The 4pπ level of PN²¹⁺ at R = 0.8 bohr

An electron in ℝ³ has H = −½Δ − 15/r_A − 7/r_B in atomic units, with A and B fixed 0.8 apart. In ξ = (r_A+r_B)/0.8 and η = (r_B−r_A)/0.8, 4pπ has axial angular momentum m = 1, 2 nodes in ξ and no node in η. We enclose the 4pπ eigenvalue E.

Bounds are rounded outwards (lower ones down, upper ones up). Gaps and percentages come from the printed numbers, unless stated otherwise.

At R = 0 the level is the 4p state of charge 22, at −121/8. At large R, 4pπ becomes A's n = 4 parabolic state with n₁ = 2, n₂ = 0, at −225/32.

With E = −(25/8)p², 2r_Ar_B(H−E) splits into
X = −∂(ξ²−1)∂ + 1/(ξ²−1) + p²(ξ²−1) − 17.6ξ on ξ > 1 and Y = −∂(1−η²)∂ + 1/(1−η²) + p²(1−η²) − 6.4η on |η| < 1.
Let α be X's third eigenvalue, and β Y's lowest. Both grow with p, and they cancel at the p of 4pπ. So any p and λ with α ≥ λ ≥ −β prove E ≥ −(25/8)p², and the reverse inequalities prove the reverse.

For a lower bound take p = 1.92 and λ = −2.5, and put ν = 17.6/2p = 55/12 and x = 3.84(ξ−1). Expand in Laguerre functions, f = √x e^(−x/2) Σ cₖLₖ⁽¹⁾(x), whose squared norms go as the binomials C(k+1,1). X is the diagonal 7.68(k+1) − ν(ν−1) − 17.6, plus D†D with D = x d/dx + x/2 − 43/12, minus 1.92/(x+7.68). D†D is a sum of squares that link neighbouring k. The last term is −1/4 plus more squares, since f²x/(x+7.68) is the minimum of (f−d)² + xd²/7.68 over a second series d with coefficients dₖ. Dropping the squares that reach k ≥ 4 can only lower X + 2.5. It leaves a diagonal tail ≥ 6.62 and this form, exact in the proof and rounded here:
−24.09c₀² − 32.83c₁² − 26.20c₂² − 4.214c₃² + (3.083c₀ + 2c₁)² + 2(2.083c₁ + 3c₂)² + 3(1.083c₂ + 4c₃)² + 0.25(c₀ − d₀)² + 0.5(c₁ − d₁)² + 0.75(c₂ − d₂)² + (c₃ − d₃)² + 0.06510(d₀ − d₁)² + 0.1953(d₁ − d₂)² + 0.3906(d₂ − d₃)².
Gaussian elimination, here and below on the exact form, gives the pivots 0.315 (d₀), −14.5 (c₀), 0.747 (d₁), −17.4 (c₁), 1.29 (d₂), 4.49 (c₂), 1.26 (d₃), 7.12 (c₃). Each negative one counts an eigenvalue under λ, and with 2 negative pivots, α ≥ −2.5.

On series Σ (2l+1)uₗPₗ⁽¹⁾(η) of associated Legendre functions, Y − 2.5 has the form Σ C(l+1,2)[(2l+1)(l²+l−8.9)uₗ² + 6.4(l+2)(uₗ−uₗ₊₁)² + 3.6864(l+2)(l+3)(uₗ−uₗ₊₂)²/(2l+3)]. Dropping the squares that reach l ≥ 5 leaves a tail ≥ 21.1 and this symmetric 4×4 band matrix:
l | diagonal | to l+1 | to l+2 | pivot
1 | 7.347 | −19.2 | −8.847 | 7.35
2 | 84.10 | −76.8 | −31.60 | 33.9
3 | 407.8 | −192 | – | 103
4 | 1223 | – | – | 403
With no negative pivot, β ≥ 2.5 and E ≥ −(25/8)(1.92)² ≥ −11.52.

For an upper bound keep every square, but set the coefficients with k ≥ 4 or l ≥ 5 to zero, which can only raise α and β. At p = 1.9, λ = −2.7 and ν = 88/19, X + 2.7 gives
−24.37c₀² − 33.54c₁² − 27.51c₂² − 6.280c₃² + (3.132c₀ + 2c₁)² + 2(2.132c₁ + 3c₂)² + 3(1.132c₂ + 4c₃)² + 4(0.1316c₃)² + 0.25(c₀ − d₀)² + 0.5(c₁ − d₁)² + 0.75(c₂ − d₂)² + (c₃ − d₃)² + 0.06579(d₀ − d₁)² + 0.1974(d₁ − d₂)² + 0.3947(d₂ − d₃)² + 0.6579d₃²,
with pivots 0.316 (d₀), −14.5 (c₀), 0.750 (d₁), −17.6 (c₁), 1.29 (d₂), 3.81 (c₂), 1.91 (d₃), −5.62 (c₃), so α < −2.7. Y − 2.7 gives Σ C(l+1,2)[(2l+1)(l²+l−9.1)uₗ² + 6.4(l+2)(uₗ−uₗ₊₁)² + 3.61(l+2)(l+3)(uₗ−uₗ₊₂)²/(2l+3)], which is about −270 at (u₁, u₂, u₃, u₄) = (50, 16, 4, 1). So β < 2.7 and E < −11.28.

Keeping N Laguerre and L Legendre terms, and tuning p, gives these bounds on E. The spreads are the distances between the two bounds on α, and on β, at the true p.
N | L | α spread | β spread | lower | upper | gap/(−E) | time
0 | 0 | – | – | −20.5 | none | – | 8 ms
4 | 2 | 0.001 | 5 | −13.7 | −11.1 | 23% | 9 ms
4 | 4 | 0.001 | 0.1 | −11.413 | −11.347 | 0.58% | 8 ms
4 | 6 | 0.001 | 0.0003 | −11.35057 | −11.34981 | 0.0067% | 8 ms
5 | 8 | 3×10⁻⁵ | 2×10⁻⁷ | −11.350227 | −11.350212 | 0.00013% | 10 ms
6 | 8 | 2×10⁻⁶ | 2×10⁻⁷ | −11.35022067 | −11.35021984 | 7.3×10⁻⁶% | 20 ms
The first row, with no squares, solves 12p + 8.8/p − 77.44/p² = 22.25. With long cuts but one whole group of squares omitted, the bound is −15.2 without D†D (34% too low), −13.4 without 6.4(1−η) (18% too low), −12.6 without p²(1−η²) (11% too low) and −11.387 without the differences of the dₖ (0.32% too low).

Uncertified, the eigenfunctions of X and Y for 4pπ have ⟨ξ⟩ = 2.356, ⟨ξ²⟩ = 7.230, ⟨η⟩ = 0.533 and ⟨η²⟩ = 0.381. So ⟨1/r_A⟩ = (5/2)(2.356 + 0.533)/(7.230 − 0.381) = 1.05, ⟨1/r_B⟩ = (5/2)(2.356 − 0.533)/(7.230 − 0.381) = 0.665. Their unrounded values give ⟨−½Δ⟩ = 9.12 and, by the virial theorem, dE/dR = 2.8.

Going through the united atom's n = 4 shell, cuts that reach a gap of 0.01% before rounding give:
level | ξ, η nodes | p | N | L | E
4sσ | 3, 0 | 1.9 | 6 | 6 | [−10.722, −10.720]
4pσ | 2, 1 | 2.0 | 5 | 7 | [−12.470, −12.468]
4pπ | 2, 0 | 1.9 | 4 | 6 | [−11.351, −11.349]
4dσ | 1, 2 | 2.4 | 4 | 8 | [−17.564, −17.562]
4dπ | 1, 1 | 2.1 | 4 | 7 | [−13.704, −13.703]
4dδ | 1, 0 | 2.0 | 4 | 5 | [−12.150, −12.147]
4fσ | 0, 3 | 2.6 | 3 | 9 | [−20.414, −20.412]
4fπ | 0, 2 | 2.3 | 3 | 8 | [−16.630, −16.628]
4fδ | 0, 1 | 2.1 | 3 | 6 | [−14.345, −14.343]
4fφ | 0, 0 | 2.0 | 3 | 5 | [−12.949, −12.947]
This proves 4fσ < 4dσ < 4fπ < 4fδ < 4dπ < 4fφ < 4pσ < 4dδ < 4pπ < 4sσ.